First hole band in a continuum model of twisted bilayer WS₂ at 3°, with a 10 meV bias

Take a moiré period of 6.1 nm and a mass of 0.4 mₑ, rounded so that a wave p = (h, j), in reciprocal vectors 60° apart, costs 135|p|² = 135(h² + hj + j²) meV. Summing over g = (1, 0), (−1, 1), (0, −1), and with illustrative couplings, one valley's holes see −22 Σ cos(g·r + 50°) + 5 in layer 1 and −22 Σ cos(g·r − 50°) − 5 in layer 2. Tunnelling out of layer 2 multiplies by −18 Σ exp(iq·r), over q = (−1/3, −1/3), (2/3, −1/3), (−1/3, 2/3). Bloch vector k has p = k + G + K in layer 1 and k + G − K in layer 2, with K = (1/3, 1/3). G is any reciprocal vector. With bands E₁(k) ≤ E₂(k) ≤ …, bound the first one's width W and the gap Δ = min E₂ − max E₁, and test whether the band is topological.

Bounds not marked as approximate are rounded outwards (lower ones down, upper ones up), scaled squared distances up and margins down. Percentages and bounds on W and Δ come from the printed numbers.

The potential is at least −47.5 and the tunnelling at most 54 in norm, so H ≥ 135|p|² − 101.5. Using that on the waves beyond a cutoff, in the Schur complement, gives a lower matrix to set against Ritz's. At Γ and ±K, combine each wave with its turns by 120°, which takes (1, 0) to (−1, 1), and by 240°, weighted by 1, ωᵐ and ω²ᵐ, with ω = exp(2πi/3). H conserves this rotation index m, and the waves with |p|² ≤ 1/3 give these small matrices:

k | m | layer: diagonal entry | size of coupling | lowest level ≤ | with more waves
Γ | 0 | 1: 45 + 5 − 22 cos 50° ≈ 35.86; 2: 45 − 5 − 22 cos 50° ≈ 25.86 | 36 | −5.4 | [−12.0, −11.9]
Γ | 1 | 1: 45 + 5 − 22 cos 170° ≈ 71.67; 2: 45 − 5 − 22 cos 170° ≈ 61.67 | 18 | 48.0 | [36.0, 36.1]
Γ | 2 | 1: 45 + 5 − 22 cos 290° ≈ 42.48; 2: 45 − 5 − 22 cos 290° ≈ 32.48 | 18 | 18.8 | [16.9, 17.0]
K | 0 | 1: 45 + 5 − 22 cos 50° ≈ 35.86; 2: −5 | 18√3 | −21.8 | [−29.4, −29.3]
K | 1 | 1: 45 + 5 − 22 cos 290° ≈ 42.48 | – | 42.5 | [34.4, 34.5]
K | 2 | 1: 45 + 5 − 22 cos 170° ≈ 71.67 | – | 71.7 | [54.2, 54.3]
−K | 0 | 1: 5; 2: 45 − 5 − 22 cos 50° ≈ 25.86 | 18√3 | −17.4 | [−25.4, −25.3]
−K | 1 | 2: 45 − 5 − 22 cos 290° ≈ 32.48 | – | 32.5 | [25.6, 25.7]
−K | 2 | 2: 45 − 5 − 22 cos 170° ≈ 61.67 | – | 61.7 | [47.0, 47.1]

In the whole zone |k| ≤ 1/√3, and one lower matrix serves for all levels below 36 if the omitted waves lie higher:

waves | omitted waves at least | upper − lower for E₁ and E₂ at the corners
24 | 135(√(13/3) − 1/√3)² − 101.5 ≈ 204 | up to about 0.77
42 | 135(√(19/3) − 1/√3)² − 101.5 ≈ 406 | up to about 0.012

The rotations and a mirror with complex conjugation leave 1/6 of the zone, a triangle with corners Γ = (0, 0), K′ = (2/3, −1/3) and K = (1/3, 1/3) (K′ is equivalent to −K). Cut it into cells, and let μ ≤ E₁ be the lower matrix's least eigenvalue. For any point c, μ − 135|k − c|² is concave in k, so its least value at the corners bounds the whole cell. With rounded entries, four triangles give E₁ ≥ −34.3:

corners | μ there | c | 135 × squared distance to c | least difference
Γ, (1/3, −1/6), (1/6, 1/6) | −12.0, −20.9, −22.9 | (0.24, 0.03) | 8.9, 4.0, 1.9 | −24.9
(1/6, 1/6), (1/3, −1/6), K | −22.9, −20.9, −29.4 | (0.33, 0.15) | 3.3, 13.4, 4.7 | −34.3
(1/3, −1/6), (1/2, 0), K | −20.9, −25.7, −29.4 | (0.33, 0.15) | 13.4, 3.5, 4.7 | −34.3
(1/3, −1/6), K′, (1/2, 0) | −20.9, −25.4, −25.7 | (0.57, −0.16) | 7.8, 3.1, 2.7 | −28.7

From above, freeze each cell's lowest state at its centre. Its energy is convex in k, so the corners prove E₁ ≤ −7.5:

corners | frozen state's energy there
Γ, (1/6, −1/12), (1/6, 1/6) | −7.5, −12.7, −17.5
(1/6, −1/12), (1/3, −1/6), (1/6, 1/6) | −13.4, −17.5, −16.4
(1/6, 1/6), (1/3, −1/6), K | −21.8, −8.8, −24.4
(1/3, −1/6), K′, K | −16.4, −15.4, −11.7

E₂ is bounded from below like E₁, after adding to the lower matrix a large multiple of the projector on the centre's lowest state, which has rank one. Conversely, E₁ ≤ −29.342 at K, E₁ ≥ −11.979 at Γ and E₂ ≤ 16.983 at Γ, so Δ ≤ 28.962 and W ≥ 17.363. The slack is the distance to that, as a share of it. Now bisect the worst cell repeatedly, each half keeping its parent's bound if that is better. Here the corner values and distances aren't rounded.

triangles, at most | min E₁ ≥ | max E₁ ≤ | min E₂ ≥ | W ≤ | slack | time
4 | −34.1 | −7.5 | 10.1 | 26.6 | 53% | 90 ms
16 | −29.38 | −11.89 | 15.71 | 17.49 | 0.73% | 0.4 s
64 | −29.372 | −11.977 | 16.982 | 17.395 | 0.18% | 1.2 s

So 17.363 ≤ W ≤ 17.395 and 28.959 ≤ Δ ≤ 28.962 meV. The band is isolated, with Δ/W ≥ 1.6, and has m = 0, 0 and 0 at Γ, K and −K. Up to sign, their sum is the Chern number modulo 3, so that is a multiple of 3, perhaps zero.

As the phase varies from its 50°, these are the lowest state's m and the least margin by which it lies below the next:

phase | Γ | K | −K
10° | 0, by 50 | 0, by 77 | 0, by 69
40° | 0, by 35 | 0, by 68 | 0, by 56
70° | 0, by 14 | 0, by 53 | 0, by 39
100° | 2, by 6.0 | 0, by 43 | 0, by 27
130° | 2, by 18 | 0, by 40 | 0, by 23
160° | 2, by 11 | 0, by 44 | 0, by 27

So bands 1 and 2 touch at Γ between 70 and 100°.